CO₂²¹⁺ as an unsymmetric line: a two-sided bound from Temple's inequality, with the next level bounded by Sturmians

An electron moves around these fixed nuclei, with positions (x, y, z) in bohr:
  1: charge 6 at (0, 0, 0.02)
  2: charge 8 at (0, 0, 0.14)
  3: charge 8 at (0, 0, −0.148)
E is the ground-state energy. In atomic units, without the constant repulsion between the nuclei, H = −∇²/2 + V, where V is the sum over the nuclei of −(charge)/(distance from the nucleus). Write Δ for ∇².
A variational calculation with many Gaussians gives E ≈ −114.29 (computed). It guides the search, but the proof does not rely on it. The task is to bound E from both sides, without a basis set. Proved bounds are rounded outwards at each step, and the window comes from the printed bounds.

Let E₁ be the next level among states that are even in x and y, as the lowest one is. On these states (H − E)(H − E₁) ≥ 0, as no level lies between. For a trial state with mean ⟨H⟩ < E₁ and variance σ² = ⟨H²⟩ − ⟨H⟩², that gives
  ⟨H⟩ − σ²/(E₁ − ⟨H⟩) ≤ E ≤ ⟨H⟩ (Temple's inequality).
E₁ may be replaced by a proved lower bound that is still above ⟨H⟩, but not by a variational estimate, which is too high. So first bound E₁ from below.

Let T = (k² − ∇²)/2. By the Birman–Schwinger principle, H has as many levels below −k²/2 as −kT⁻¹V has eigenvalues above k. For one nucleus of charge Z, that operator's eigenvalues are Z/n, and its eigenfunctions are the Sturmians of shell n, which are hydrogen-like orbitals that all have the exponent k. Keep the shells n ≤ N on each nucleus, and raise its other eigenvalues to Z/(N + 1). In the inner product ⟨f|T|g⟩, that gives
  −kT⁻¹V ≤ C + F,
where the number C is the sum of Z/(N + 1) over the nuclei, and F is the sum of Z(1/n − 1/(N + 1)) times the projection on each shell that is kept. F has finite rank, so its eigenvalues are those of a small matrix of the Sturmians' overlaps. These are polynomials times exponentials, such as (1 + kR) exp(−kR) for two 1s Sturmians a distance R apart. If C plus F's second largest eigenvalue on these states is at most k, then E₁ ≥ −k²/2. Each step tries one more shell on each group of nuclei, up to N = 3, and keeps the best if it gains enough. Here are the smallest such k, rounded up, as shells are added, where N is listed for the groups of nuclei {1}, {2} and {3}:
  N | size of the matrix | C | k | F's two largest eigenvalues | −k²/2, rounded down
  1, 1, 1 | 3 | 11.000 | 14.8 | 5.654, 3.732 | −110
  2, 1, 1 | 5 | 10.000 | 14.4 | 6.550, 4.330 | −104
  1, 2, 1 | 5 | 9.667 | 13.9 | 6.968, 4.163 | −97 (kept)
  1, 1, 2 | 5 | 9.667 | 14.3 | 6.581, 4.549 | −103
  2, 2, 1 | 7 | 8.667 | 13.5 | 7.926, 4.828 | −92
  1, 3, 1 | 9 | 9.000 | 13.7 | 7.645, 4.613 | −94
  1, 2, 2 | 7 | 8.333 | 13.4 | 7.813, 4.998 | −90 (kept)
  2, 2, 2 | 9 | 7.333 | 13 | 8.834, 5.629 | −85 (kept)
  1, 3, 2 | 11 | 7.667 | 13.1 | 8.529, 5.387 | −86
  1, 2, 3 | 11 | 7.667 | 13.2 | 8.437, 5.499 | −88
  3, 2, 2 | 13 | 6.833 | 12.9 | 9.350, 6.005 | −84
  2, 3, 2 | 13 | 6.667 | 12.8 | 9.532, 6.084 | −82 (kept)
  2, 2, 3 | 13 | 6.667 | 12.8 | 9.480, 6.130 | −82
  3, 3, 2 | 17 | 6.167 | 12.7 | 10.052, 6.479 | −81
  2, 3, 3 | 17 | 6.000 | 12.6 | 10.182, 6.568 | −80 (kept)
One more step, not shown, raises the bound by less than 5% of its distance from the computed E, so it is not kept. At k = 12.6, the condition was verified in interval arithmetic, which proves E₁ ≥ −80.

Terms that are alike share a coefficient, and are written as sums:
  Σ is over all the nuclei
  Σ_A is over nucleus 1
  Σ_B is over nucleus 2
  Σ_C is over nucleus 3
  Σ_K is over the pair (1, 2), 0.12 apart
  Σ_L is over the pair (1, 3), 0.17 apart
  Σ_M is over the pair (2, 3), 0.29 apart
  Σ_T is over the triple (1, 2, 3)
Inside a sum, a, b and d are the electron's distances from the first, second and third nucleus. So |∇a| = 1 and Δa = 2/a, and c = ∇a·∇b is the cosine of the angle between the directions to the two nuclei. Also r² = x² + y² + z².

Now take ψ = P, with P a combination of Slater-like functions, so that Hψ = VP − ΔP/2. The variance is the mean square of Hψ/ψ − ⟨H⟩, the deviation of the local energy. The tables of regions show where that is large, but do not steer the search. Each round scans a fixed list of functions, with exponents and constants sized from the variational calculation, skipping any that are nearly combinations of those in use. Of the candidates that do not raise ⟨H⟩ too far, it keeps the one that gives the least σ². The others shown are sampled afterwards, favouring a low σ² or ⟨H⟩ but leaving out near-ties with the one kept. These rounds are only computed, and the last state is then treated rigorously.

Using the computed E, draw an exponent at random near 0.9√(−2E), and round it. Start with equal orbitals on all the nuclei, P = Σ(exp(−14a)).
Then ⟨H⟩ ≈ −111 and σ² ≈ 2600. Temple's correction is about 2600/31 ≈ 84.

Round 1. The variance comes from these regions:
  region | probability | share of σ² | mean deviation there
  within 0.05 of nucleus 1 | 6% | 36% | 60
  within 0.05 of nucleus 2 | 5% | 19% | 50
  within 0.05 of nucleus 3 | 4% | 33% | 90
  in between | 78% | 12% | −12
  over 0.2 from every nucleus | 7% | under 0.5% | −9
Some of the candidates have these Laplacians:
  f = Σ_M((a² − b²) exp(−40a)), Δf = Σ_M((−240a + 80b²/a + 1600a² − 1600b² + 160bc) exp(−40a)).
  f = Σ_C(a exp(−20a)), Δf = Σ_C((2/a − 80 + 400a) exp(−20a)).
  f = exp(−14√(0.05 + r²)), Δf = (196r²/(0.05 + r²) + 14r²/((0.05 + r²)√(0.05 + r²)) − 42/√(0.05 + r²)) exp(−14√(0.05 + r²)).
With the coefficients that minimize σ² for each of the 90 candidates, the results include:
  function | its coefficient | ⟨H⟩ | σ²
  Σ_M((a² − b²) exp(−40a)) | 2.1 | −111.07 | 2130
  Σ_T(exp(−4.7a − 4.7b − 4.7d)) | 10 | −113.64 | 105
  Σ_C(a exp(−20a)) | 7.7 | −110.18 | 1570
  exp(−14√(0.05 + r²)) | 16 | −112.89 | 209
Keep Σ_T(exp(−4.7a − 4.7b − 4.7d)). Rounded, P = Σ(exp(−14a)) + 10 Σ_T(exp(−4.7a − 4.7b − 4.7d)).
Then ⟨H⟩ ≈ −113.7 and σ² ≈ 110. Temple's correction is about 110/34 ≈ 3.2.

Round 2. The variance comes from these regions:
  region | probability | share of σ² | mean deviation there
  within 0.05 of nucleus 1 | 7% | 43% | 20
  within 0.05 of nucleus 2 | 3% | 15% | −21
  within 0.05 of nucleus 3 | 2% | 2% | 1
  in between | 80% | 40% | −1
  over 0.2 from every nucleus | 8% | under 0.5% | −1.4
Some of the candidates have these Laplacians:
  f = Σ_M((a − b)² exp(−7a − 7b)), Δf = Σ_M((4(a − b)/a − 14(a − b)²/a − 4(a − b)/b − 14(a − b)²/b + 4(1 − c) + 98(1 + c)(a − b)²) exp(−7a − 7b)).
  f = Σ_B(a exp(−14a)), Δf = Σ_B((2/a − 56 + 196a) exp(−14a)).
  f = Σ_B(exp(−14a)/(0.3 + a)), Δf = Σ_B((−28/(a(0.3 + a)) + 196/(0.3 + a) − 2/(a(0.3 + a)²) + 28/(0.3 + a)² + 2/(0.3 + a)³) exp(−14a)).
  f = Σ_A(exp(−40a)), Δf = Σ_A((1600 − 80/a) exp(−40a)).
  f = Σ_M(exp(−11.2a − 2.8b)), Δf = Σ_M((−22.4/a − 5.6/b + 7.84(17 + 8c)) exp(−11.2a − 2.8b)).
With the coefficients that minimize σ² for each of the 89 candidates, the results include:
  function | its coefficient | ⟨H⟩ | σ²
  Σ_M((a − b)² exp(−7a − 7b)) | 110 | −113.96 | 38.8
  Σ_B(a exp(−14a)) | no gain (meaning under about 1%)
  Σ_B(exp(−14a)/(0.3 + a)) | 0.15 | −113.84 | 71.7
  Σ_A(exp(−40a)) | −0.15 | −113.79 | 74.3
  Σ_M(exp(−11.2a − 2.8b)) | 2.5 | −114.15 | 29.7
Keep Σ_M(exp(−11.2a − 2.8b)). Rounded, P = Σ(exp(−14a)) + 11 Σ_T(exp(−4.7a − 4.7b − 4.7d)) + 2.5 Σ_M(exp(−11.2a − 2.8b)).
Then ⟨H⟩ ≈ −114.16 and σ² ≈ 30. Temple's correction is about 30/34 ≈ 0.88.

Round 3. The variance comes from these regions:
  region | probability | share of σ² | mean deviation there
  within 0.05 of nucleus 1 | 6% | 10% | 5
  within 0.05 of nucleus 2 | 4% | 27% | 4
  within 0.05 of nucleus 3 | 2% | 5% | −8
  in between | 80% | 58% | −0.4
  over 0.2 from every nucleus | 8% | under 0.5% | −0.4
Some of the candidates have these Laplacians:
  f = z² exp(−20√(0.02 + r²)), Δf = (2 + 400r²z²/(0.02 + r²) + 20r²z²/((0.02 + r²)√(0.02 + r²)) − 140z²/√(0.02 + r²)) exp(−20√(0.02 + r²)).
  f = Σ_M(exp(−14a)/(0.1 + b)), Δf = Σ_M((−28/(a(0.1 + b)) + 196/(0.1 + b) − 2/(b(0.1 + b)²) + 28c/(0.1 + b)² + 2/(0.1 + b)³) exp(−14a)).
  f = Σ_K(exp(−7a − 14b)), Δf = Σ_K((−14/a − 28/b + 245 + 196c) exp(−7a − 14b)).
With the coefficients that minimize σ² for each of the 88 candidates, the results include:
  function | its coefficient | ⟨H⟩ | σ²
  z² exp(−20√(0.02 + r²)) | 340 | −114.263 | 12.8
  Σ_M((a² − b²) exp(−40a)) | 1.9 | −114.217 | 16.2
  Σ_B(exp(−14a)/(0.3 + a)) | −0.22 | −114.229 | 11.5
  Σ_M(exp(−14a)/(0.1 + b)) | −0.54 | −114.228 | 8.71
  Σ_K(exp(−7a − 14b)) | −0.75 | −114.205 | 23.0
Keep Σ_M(exp(−14a)/(0.1 + b)). Rounded, P = Σ(exp(−14a)) + 8 Σ_T(exp(−4.7a − 4.7b − 4.7d)) + 5.7 Σ_M(exp(−11.2a − 2.8b)) − 0.54 Σ_M(exp(−14a)/(0.1 + b)).
Then ⟨H⟩ ≈ −114.23 and σ² ≈ 8.8. Temple's correction is about 8.8/34 ≈ 0.26.

Round 4. The variance comes from these regions:
  region | probability | share of σ² | mean deviation there
  within 0.05 of nucleus 1 | 6% | 12% | −0.6
  within 0.05 of nucleus 2 | 4% | 3% | −1.0
  within 0.05 of nucleus 3 | 2% | 13% | −6
  in between | 79% | 65% | within ±0.05
  over 0.2 from every nucleus | 9% | 7% | 2.2
Some of the candidates have these Laplacians:
  f = Σ_A(exp(−14a)/(0.3 + a)), Δf = Σ_A((−28/(a(0.3 + a)) + 196/(0.3 + a) − 2/(a(0.3 + a)²) + 28/(0.3 + a)² + 2/(0.3 + a)³) exp(−14a)).
  f = Σ_M(a exp(−14b)), Δf = Σ_M((2/a − 28a/b + 196a − 28c) exp(−14b)).
  f = Σ_K((a + b) exp(−7a − 7b)), Δf = Σ_K((2/a + 2/b − 56 − 14a/b − 14b/a + 98a + 98b − 28c + 98ac + 98bc) exp(−7a − 7b)).
With the coefficients that minimize σ² for each of the 87 candidates, the results include:
  function | its coefficient | ⟨H⟩ | σ²
  Σ_A(exp(−14a)/(0.3 + a)) | −0.013 | −114.240 | 8.50
  Σ_M(a exp(−14b)) | 0.26 | −114.247 | 8.34
  Σ_K((a + b) exp(−7a − 7b)) | −2.5 | −114.239 | 6.14
  z² exp(−20√(0.02 + r²)) | 190 | −114.271 | 4.47
Keep z² exp(−20√(0.02 + r²)). Rounded, P = Σ(exp(−14a)) + 8 Σ_T(exp(−4.7a − 4.7b − 4.7d)) + 4.7 Σ_M(exp(−11.2a − 2.8b)) − 0.4 Σ_M(exp(−14a)/(0.1 + b)) + 200z² exp(−20√(0.02 + r²)).
Then ⟨H⟩ ≈ −114.27 and σ² ≈ 4.6. Temple's correction is about 4.6/34 ≈ 0.14.

Round 5. The variance comes from these regions:
  region | probability | share of σ² | mean deviation there
  within 0.05 of nucleus 1 | 6% | 23% | −0.8
  within 0.05 of nucleus 2 | 4% | 6% | 0.1
  within 0.05 of nucleus 3 | 2% | 11% | −5
  in between | 80% | 51% | within ±0.05
  over 0.2 from every nucleus | 8% | 9% | 1.3
Some of the candidates have these Laplacians:
  f = Σ_K(exp(−2.8a − 11.2b)), Δf = Σ_K((−5.6/a − 22.4/b + 7.84(17 + 8c)) exp(−2.8a − 11.2b)).
  f = Σ_L(exp(−14a)/(0.1 + b)), Δf = Σ_L((−28/(a(0.1 + b)) + 196/(0.1 + b) − 2/(b(0.1 + b)²) + 28c/(0.1 + b)² + 2/(0.1 + b)³) exp(−14a)).
  f = Σ_L(exp(−11.2a − 2.8b)), Δf = Σ_L((−22.4/a − 5.6/b + 7.84(17 + 8c)) exp(−11.2a − 2.8b)).
  f = Σ_B(exp(−14a)), Δf = Σ_B((196 − 28/a) exp(−14a)).
  f = Σ_L(ab exp(−7a − 7b)), Δf = Σ_L((2a/b + 2b/a − 14a(2 + c) − 14b(2 + c) + 2c + 98ab(1 + c)) exp(−7a − 7b)).
With the coefficients that minimize σ² for each of the 86 candidates, the results include:
  function | its coefficient | ⟨H⟩ | σ²
  Σ_K(exp(−2.8a − 11.2b)) | 0.22 | −114.267 | 4.41
  Σ_L(exp(−14a)/(0.1 + b)) | −0.049 | −114.286 | 2.59
  Σ_L(exp(−11.2a − 2.8b)) | −0.29 | −114.284 | 3.22
  Σ_B(exp(−14a)) | −0.20 | −114.274 | 4.28
  Σ_L(ab exp(−7a − 7b)) | no gain
Keep Σ_L(exp(−14a)/(0.1 + b)). Rounded, P = Σ(exp(−14a)) + 8 Σ_T(exp(−4.7a − 4.7b − 4.7d)) + 3.3 Σ_M(exp(−11.2a − 2.8b)) − 0.29 Σ_M(exp(−14a)/(0.1 + b)) + 200z² exp(−20√(0.02 + r²)) − 0.05 Σ_L(exp(−14a)/(0.1 + b)).
Then ⟨H⟩ ≈ −114.285 and σ² ≈ 2.7. Temple's correction is about 2.7/34 ≈ 0.079.
One more round still finds a gain, but only five rounds were planned, so stop here.

For the last state kept, integration with interval arithmetic on boxes, with separate bounds at the nuclei and far away, gives −114.2885 ≤ ⟨H⟩ ≤ −114.2813 and σ² ≤ 2.68. Temple's correction is at most 2.68/34.2 ≤ 0.0784, which proves −114.3669 ≤ E ≤ −114.2813, a window of 0.086.